Rabi model with a Kerr term: bounds on ⟨σz⟩

A doublet (σz = ±1, σ₊ = σ₋† = |↑⟩⟨↓|) couples to an untruncated oscillator a. In units of a's quantum,
H = a†a + 0.5σz + 0.5a†²a² + 0.2(a + a†)(σ₊ + σ₋).
Enclose ⟨σz⟩ in the lowest of the states that H connects to |0,↑⟩ (no quanta).

Bounds are rounded outwards (lower ones down, upper ones up), and pivots are rounded down. Widths come from the printed numbers.

aσ₋ annihilates |0,↑⟩, and a†σ₋ and a†σ₊ alternately generate |0,↑⟩, |1,↓⟩, |2,↑⟩, |3,↓⟩, |4,↑⟩, …. In this chain d(n) = ⟨n|H|n⟩ and β(n) = ⟨n−1|H|n⟩², counting sites from 0.
|2j,↑⟩: d(2j) = 2j + 0.5 + 0.5(2j)(2j−1) = 2j² + j + 0.5, β(2j) = 0.04(2j).
|2j+1,↓⟩: d(2j+1) = (2j+1) − 0.5 + 0.5(2j+1)(2j) = 2j² + 3j + 0.5, β(2j+1) = 0.04(2j+1).
Thus d = 0.5, 0.5, 3.5, 5.5, 10.5, 14.5, 21.5, 27.5, … and β = 0, 0.04, 0.08, 0.12, 0.16, 0.2, 0.24, 0.28, ….

The lowest state is a trial state for H + εσz, whose lowest level therefore obeys E(ε) ≤ E(0) + ε⟨σz⟩. So E(0) is needed from above, and E(±ε) from below. The state ψ = (94, −100, 9, −1) has Σψ² = 18918 and Σdψ² = 4418 + 5000 + 283.5 + 5.5 = 9707, and the links subtract 2(9400√0.04 + 900√0.08 + 9√0.12) ≥ 4275.3, so ⟨H⟩ ≤ (9707 − 4275.3)/18918 ≤ 0.2872. Its own value of σz, (8836 − 10000 + 81 − 1)/18918 ≈ −0.0573, is no bound.

For ε = 0.05, d(2j) = 2j² + j + 0.55 and d(2j+1) = 2j² + 3j + 0.45. For any weight q > 0, a link can lower the energy by at most qψ(n)² + (β/q)ψ(n−1)², by a completed square. So H ≥ diag R, with R(n) = d(n) − q(n) − β(n+1)/q(n+1) and q(0) = 0. The weights q(2j) = 1.25(2j) and q(2j+1) = 1.25(2j+1) give
R(2j) = 2j² + j + 0.55 − 1.25(2j) − 0.032 = 2j² − 1.5j + 0.518,
R(2j+1) = 2j² + 3j + 0.45 − 1.25(2j+1) − 0.032 = 2j² + 0.5j − 0.832.
Beyond site 3, R(n) ≥ R(4) = 5.518 ≥ x = 0.2781, so there the pivots of H − x, eliminated inwards by p(n) = d(n) − x − β(n+1)/p(n+1), are at least q(n). From q(4) = 5, rounding down:
p(3): 5.1719 − 0.16/5 → 5.1399
p(2): 3.2719 − 0.12/5.1399 → 3.2485
p(1): 0.1719 − 0.08/3.2485 → 0.1472
p(0): 0.2719 − 0.04/0.1472 → 0.0001
All are positive, so E(0.05) ≥ 0.2781.

For ε = −0.05, d(2j) = 2j² + j + 0.45 and d(2j+1) = 2j² + 3j + 0.55. The same q gives R(2j) = 2j² − 1.5j + 0.418 and R(2j+1) = 2j² + 0.5j − 0.732. Beyond site 3, R(n) ≥ R(4) = 5.418 ≥ x = 0.2837, and from q(4) = 5:
p(3): 5.2663 − 0.16/5 → 5.2343
p(2): 3.1663 − 0.12/5.2343 → 3.1433
p(1): 0.2663 − 0.08/3.1433 → 0.2408
p(0): 0.1663 − 0.04/0.2408 → 0.0001
So E(−0.05) ≥ 0.2837.

Hence ⟨σz⟩ ≥ (0.2781 − 0.2872)/0.05 = −0.182 and ⟨σz⟩ ≤ (0.2872 − 0.2837)/0.05 = 0.07. With more digits in the energies:
last site kept | ε | lower | upper | width/range of σz
1 | ±0.1 | −0.48 | 0.33 | 0.41
1 | ±0.01 | −1.77 | 1.61 | 1.7
1 | ±0.001 | −16.8 | 16.6 | 17
3 | ±0.1 | −0.29 | 0.19 | 0.24
3 | ±0.01 | −0.083 | −0.033 | 0.025
3 | ±0.001 | −0.0613 | −0.0551 | 0.0031
5 | ±0.1 | −0.29 | 0.19 | 0.24
5 | ±0.01 | −0.083 | −0.033 | 0.025
5 | ±0.001 | −0.0607 | −0.0557 | 0.0025

The curvature −E″(0) ≈ 4.9 adds about 4.9|ε| to the width at small ε, while errors in the energies are divided by |ε|. From the row with last site 5 and ε = ±0.001, −0.0607 ≤ ⟨σz⟩ ≤ −0.0557.